Two-electron density-matrix bounds for disulfur difluoride (FSSF), (4e, 4o)

The model geometry is C2, with these bond lengths in Å: S1–F1, S2–F2 1.65; S1–S2 1.92. Angle: F1–S1–S2 108°. Dihedral: F1–S1–S2–F2 −89°. H is the Coulomb Hamiltonian of 4 electrons in the 4 natural orbitals of a ¹A CASSCF/cc-pVDZ solution, with 23 inner orbitals (12 a, 11 b) kept full. This finite model is defined by its integrals in double precision, and its lower bounds say nothing about the continuum.

Orbitals (C2 labels; main atomic weights):
1 (a), 2 (b): σ(S–F); F 2p 71%, S 3p 26%
3 (b): σ*(S–F); S 3p 55%, F 2p 22%, non-valence 13%
4 (a): σ*(S–F); S 3p 55%, F 2p 22%, non-valence 14%

The determinant Φ with occupations |2200⟩ lies at −993.8650 hartree. E is H's lowest singlet eigenvalue, in millihartree (mEh) from there, and −E will be called the correlation energy. How closely does each positivity condition bound E, and what does it forbid?

Energy bounds are rounded outwards (lower ones down, upper ones up). The gaps and percentages that follow come from the printed numbers, and are rounded up where marked ≤ and down where marked ≥.

⟨H⟩ is linear in the one- and two-electron density matrices (the moments), so its minimum under conditions that every state obeys is a lower bound, here certified in interval arithmetic. The minimizing moments are called the optimum. With annihilators a, occupations n = a†a and their total N, ⟨B†B⟩ ≥ 0 for any linear combination B of monomials aa (D), a†a† (Q) or a†a (G). For aaa (T1) or a†aa (T2), the three-electron terms cancel in ⟨B†B + BB†⟩ ≥ 0. The moments are spin-invariant, and obey the sum rules ⟨X(N − 4)⟩ = ⟨XS_z⟩ = 0 for X = 1 or a†a. So the 4 electrons form 3 singlet and 3 triplet pairs, as do the 4 holes. The 50 distinct moments fill blocks of these sizes.
operators | A | B
D, Q, spin 0 | 6 | 4
D, Q, spin 1 | 2 | 4
G, spin 0 | 8 | 8
G, spin 1 | 8 | 8
T1, spin 1/2 | 10 | 10
T1, spin 3/2 | 2 | 2
T2, spin 1/2 | 32 | 32
T2, spin 3/2 | 12 | 12

H couples Φ by V = 208 mEh to a function with occupations |1111⟩ that lies Δ = 2285 above it, so those two alone reach about Δ/2 − √(V² + Δ²/4) = −19. Full CI (12 ¹A functions) gives a state Ψ with the leading weights |2200⟩ 0.9665, |1111⟩ 0.0166, |2020⟩ 0.0045, |0202⟩ 0.0043, |0220⟩ 0.0040, |2002⟩ 0.0039 and occupations 1.966, 1.966, 0.034, 0.033. Ψ proves E ≤ −54.7228 and is numerically exact, so a lower bound's gap to that is its own slack. Among cheaper upper bounds, CISD (9 functions) gives −53.82 and CISDT (11 functions) gives −53.83.

In the ladder, Pauli caps each spin orbital at one electron. An eigenvalue is the least value of a condition's mean square over B with coefficients of norm 1, and the last column has those below −10⁻⁵ of the next two conditions, at each optimum.
conditions | E ≥ | gap | gap over −E | seconds | eigenvalues
D | −1271 | 1216.2772 | 2223% | 0.01 | Q −1.0, G −2.0
D+Pauli | −1271 | 1216.2772 | 2223% | 0.01 | Q −1.0, G −2.0
DQ | −67.07 | 12.3472 | 23% | 0.01 | G −0.098, T1 −0.042
DG | −54.7483 | 0.0255 | 0.047% | 0.02 | Q −0.016, T1 −0.010
DQG | −54.7410 | 0.0182 | 0.033% | 0.03 | T1 −0.00005, T2 −0.00009
DQG+T1 | −54.7296 | 0.0068 | 0.012% | 0.03 | T2 −0.00002
DQG+T2 | −54.7229 | 0.0001 | ≤ 0.00019% | 0.06 | –
DQG+T1+T2 | −54.7229 | 0.0001 | ≤ 0.00019% | 0.08 | –

The D+Pauli optimum violates Q, for example on orbitals 1, 2 [σ(S–F)]. Take B₁ = a†₁↑a†₁↓ and B₂ = a†₂↑a†₂↓.
rounded mean of | Ψ | D+Pauli
B₁†B₁ = (1−n₁↑)(1−n₁↓) = 1 − n₁↑ − n₁↓ + n₁↑n₁↓ | 0.009 | 0.451
B₂†B₂ = (1−n₂↑)(1−n₂↓) = 1 − n₂↑ − n₂↓ + n₂↑n₂↓ | 0.009 | 0.449
B₁†B₂ = a₁↓a₁↑a†₂↑a†₂↓ = a†₂↑a†₂↓a₁↓a₁↑ | 0.008 | −1.343
In the last column the cross term's size exceeds the Cauchy–Schwarz limit √(0.451×0.449) = 0.450. For B = B₁ + B₂, ⟨B†B⟩ = 0.451 + 0.449 − 2×1.343 = −1.786, against 0.034 in Ψ. In all, Q closes 99% of the D+Pauli gap. Imposing this 2×2 block alone gives E ≥ −774, or 41% of the gain from Q. All of Q on these 2 orbitals gives E ≥ −317, or 79% of that gain.

The DQ optimum violates G, for example on orbitals 3, 4 [σ*(S–F)]. Take B₁ = a†₃↑a₄↓ and B₂ = a†₄↑a₃↓.
rounded mean of | Ψ | DQ
B₁†B₁ = (1−n₃↑)n₄↓ = n₄↓ − n₃↑n₄↓ | 0.008 | −0.004
B₂†B₂ = n₃↓(1−n₄↑) = n₃↓ − n₃↓n₄↑ | 0.009 | −0.004
B₁†B₂ = a†₄↓a₃↑a†₄↑a₃↓ = −a†₄↑a†₄↓a₃↓a₃↑ | −0.008 | −0.012
The last column's −0.004 for B₁ is already impossible, and the cross term makes it worse. For B = B₁ + B₂, ⟨B†B⟩ = −0.004 − 0.004 − 2×0.012 = −0.032, against 0.001 in Ψ. In all, G closes 99.9% of the DQ gap. Imposing this 2×2 block alone gives E ≥ −62.14, or 40% of the gain from G. All of G on these 2 orbitals gives E ≥ −60.61, or 52% of that gain.

The DG optimum violates Q, for example on orbitals 2 [σ(S–F)] and 3 [σ*(S–F)]. Take B₁ = a†₃↑a†₃↓ and B₂ = a†₂↑a†₂↓.
rounded mean of | Ψ | DG
B₁†B₁ = (1−n₃↑)(1−n₃↓) = 1 − n₃↑ − n₃↓ + n₃↑n₃↓ | 0.975 | 0.975
B₂†B₂ = (1−n₂↑)(1−n₂↓) = 1 − n₂↑ − n₂↓ + n₂↑n₂↓ | 0.009 | 0.000
B₁†B₂ = a₃↓a₃↑a†₂↑a†₂↓ = a†₂↑a†₂↓a₃↓a₃↑ | −0.067 | −0.069
In the last column B₂ has a mean square of about zero, which by Cauchy–Schwarz leaves no room for such a cross term. For B = B₁ + 9B₂, ⟨B†B⟩ = 0.975 + 81×0.000 − 18×0.069 = −0.267, against 0.498 in Ψ. In all, Q closes 29% of the DG gap. Imposing this 2×2 block alone gives E ≥ −54.7459, or 33% of the gain from Q. All of Q on these 2 orbitals gives E ≥ −54.7459, or 33% of that gain.

The DQG optimum violates T1, for example on orbitals 1, 2 [σ(S–F)] and 3, 4 [σ*(S–F)]. Take B₁ = a₃↑a₁↓a₁↑ and B₂ = a₄↑a₂↑a₁↓ (braces are anticommutators).
rounded mean of | Ψ | DQG
{B₁†, B₁} = n₁↑n₁↓n₃↑ + (1−n₁↑)(1−n₁↓)(1−n₃↑) = 1 − n₁↑ − n₁↓ − n₃↑ + n₁↑n₁↓ + n₁↑n₃↑ + n₁↓n₃↑ | 0.008756 | 0.009684
{B₂†, B₂} = n₁↓n₂↑n₄↑ + (1−n₁↓)(1−n₂↑)(1−n₄↑) | 0.008512 | 0.008164
{B₁†, B₂} = −[n₁↓ + (1−n₁↓)]a†₁↑a†₃↑a₄↑a₂↑ = −a†₁↑a†₃↑a₄↑a₂↑ | −0.008633 | −0.008923
In the last column the cross term's size exceeds the Cauchy–Schwarz limit √(0.009684×0.008164) = 0.008892. For B = 7B₁ + 8B₂, ⟨B†B + BB†⟩ = 49×0.009684 + 64×0.008164 − 112×0.008923 = −0.002364, against 0.006916 in Ψ. In all, T1 closes 63% of the DQG gap. Imposing this 2×2 block alone gives E ≥ −54.7341, or 61% of the gain from T1.

T2 closes 99.5% of the DQG gap. Its eigenvalue −0.00009 at that optimum belongs to B = 0.41 a†₁↑a₄↑a₂↑ + 0.40 a†₁↓a₄↑a₂↓ − 0.40 a†₃↓a₄↓a₄↑ − 0.39 n₄↑a₃↑ − 0.26 n₄↓a₃↑ + …

T2 closes 99% of the DQG+T1 gap. Its eigenvalue −0.00002 at that optimum belongs to B = 0.40 n₃↑a₂↑ + 0.36 n₄↑a₂↑ + 0.35 n₃↓a₂↑ + 0.35 n₄↓a₂↑ − 0.23 a†₂↓a₁↓a₁↑ + …

The optima's moments, here and above, are uncertified. In this selection, n with no arrow counts both spins, and S is an orbital's spin.
rounded mean of | Ψ | DQG+T1+T2 | DQG+T1 | DQG | DQ
n₁, n₂ | 1.966 | 1.966 | 1.966 | 1.966 | 1.968
n₃ | 0.034 | 0.034 | 0.034 | 0.034 | 0.032
n₄ | 0.033 | 0.033 | 0.033 | 0.033 | 0.032
a†₃↑a†₃↓a₂↓a₂↑ | −0.067 | −0.067 | −0.067 | −0.070 | −0.086
a†₄↑a†₄↓a₁↓a₁↑ | −0.065 | −0.065 | −0.065 | −0.068 | −0.086
a†₃↑a†₃↓a₁↓a₁↑ | −0.063 | −0.063 | −0.063 | −0.063 | −0.069
S₁·S₂ | −0.012 | −0.012 | −0.013 | −0.012 | −0.006

So −54.7229 ≤ E ≤ −54.7228. CISD provably holds at least 53.82/54.7410 ≥ 98.3% of the correlation energy by DQG, and 53.82/54.7229 ≥ 98.3% by DQG+T1+T2.